Temple and Lehmann bounds for an algebraic well in the s wave

In the continuum in three dimensions, H = −∇² + V(r) (ħ = 1, mass ½), with V(r) = −25/(1 + r)⁴. Bound the lowest level E with ℓ = 0, using N-term polynomials in r times r e^(−1.25r) or in r² times r e^(−0.6r²) as reduced radial functions. Errors are relative to the binding energy.

Bounds are rounded outwards (lower ones down, upper ones up). Errors and the gap come from the printed numbers.

Temple's bound, E ≥ ⟨H⟩ − σ²/(ρ − ⟨H⟩) with σ² = ⟨H²⟩ − ⟨H⟩², follows from (H − E)(H − ρ) ≥ 0. It needs a ρ above ⟨H⟩ and no higher than the rest of this sector's spectrum. Bargmann's limit on the number of levels, ∫ r max(−V, 0) dr ≈ 4.167, doesn't exclude a second one, but a validated node count does, so ρ = 0. For reference, node counting gives −0.811360 < E < −0.811359. The tables give the N-term Ritz upper bound, that state's variance and Temple bound, and Lehmann's lower bound. Brackets give errors from the middle of the node count's interval.

For u = r e^(−1.25r), Hu/u = 2.5/r − 1.5625 − 25/(1 + r)⁴. ⟨1/r⟩ = 5/4 = 1.25 and ⟨1/(1 + r)⁴⟩ ≈ 0.0941437, so ⟨H⟩ ≈ −0.791093. The square is 6.25/r² − 7.8125/r + 2.44140625 − 125/(r(1 + r)⁴) + 78.125/(1 + r)⁴ + 625/(1 + r)⁸, so ⟨H²⟩ ≈ 19.5313 − 9.7656 + 2.4414 − 29.8992 + 7.3550 + 12.9989 ≈ 2.662 and σ² ≈ 2.036. Temple subtracts 2.036/0.7911 ≈ 2.574.
With u normalized and ru added, the matrices of 1, H and H² are S ≈ [[1, 1.2], [1.2, 1.92]], H ≈ [[−0.791093, −0.86384], [−0.86384, −0.335472]] and G ≈ [[2.66175, −0.96406], [−0.96406, 6.0937]]. From the unrounded entries, Ritz's equation is λ² − 0.455925λ − 1.00173 ≈ 0. Lehmann's bound, the best Temple bound in the span, is the root below ρ of det(G − ρH − λ(H − ρS)), here λ² − 15.3469λ − 31.8003 ≈ 0.
N | Ritz | its σ² | its Temple bound | Lehmann
1 | −0.791 (2.5%) | 2.036 | −3.37 (315%) | −3.37 (315%)
2 | −0.798 (1.6%) | 2.83 | −4.35 (436%) | −1.85 (128%)
3 | −0.798 (1.6%) | 2.96 | −4.51 (456%) | −1.82 (124%)
4 | −0.8021 (1.1%) | 2.15 | −3.49 (330%) | −1.265 (56%)
6 | −0.8083 (0.38%) | 0.801 | −1.800 (122%) | −0.953 (17%)
8 | −0.81060 (0.094%) | 0.2274 | −1.092 (35%) | −0.845 (4.1%)
At N = 8 (2.1 s), the Ritz state's innermost 1% of probability carries 92% of σ², and its outermost 1% carries under 1%.

For u = r e^(−0.6r²), Hu/u = 3.6 − 1.44r² − 25/(1 + r)⁴. ⟨r²⟩ = 5/4 = 1.25 and ⟨1/(1 + r)⁴⟩ ≈ 0.0929145, so ⟨H⟩ ≈ −0.522863. The square is 12.96 − 10.368r² + 2.0736r⁴ − 180/(1 + r)⁴ + 72r²/(1 + r)⁴ + 625/(1 + r)⁸, so ⟨H²⟩ ≈ 12.96000 − 12.96000 + 5.40000 − 16.72461 + 4.08144 + 10.48103 ≈ 3.2379 and σ² ≈ 2.9645. Temple subtracts 2.9645/0.52286 ≈ 5.670.
Adding r²u gives S ≈ [[1, 1.25], [1.25, 2.60417]], H ≈ [[−0.522863, −0.667167], [−0.667167, 1.64977]] and G ≈ [[3.23786, 2.75001], [2.75001, 13.3014]]. From the unrounded entries, Ritz's equation is λ² − 1.87783λ − 1.25541 ≈ 0. Lehmann's is λ² + 1.57248λ − 27.1508 ≈ 0.
N | Ritz | its σ² | its Temple bound | Lehmann
1 | −0.522 (36%) | 2.96 | −6.20 (664%) | −6.20 (664%)
2 | −0.522 (36%) | 2.95 | −6.18 (662%) | −6.06 (647%)
3 | −0.722 (11%) | 1.892 | −3.35 (313%) | −2.90 (257%)
4 | −0.726 (11%) | 1.85 | −3.28 (304%) | −2.88 (255%)
6 | −0.774 (4.6%) | 1.28 | −2.43 (199%) | −2.10 (159%)
8 | −0.792 (2.4%) | 0.919 | −1.96 (142%) | −1.716 (111%)
At N = 8 (2.0 s), the Ritz state's innermost 1% of probability carries 46% of σ², and its outermost 1% carries 2%.

With ρ = 0, the tables give at best −0.845 ≤ E ≤ −0.81060, a gap of 4.2%.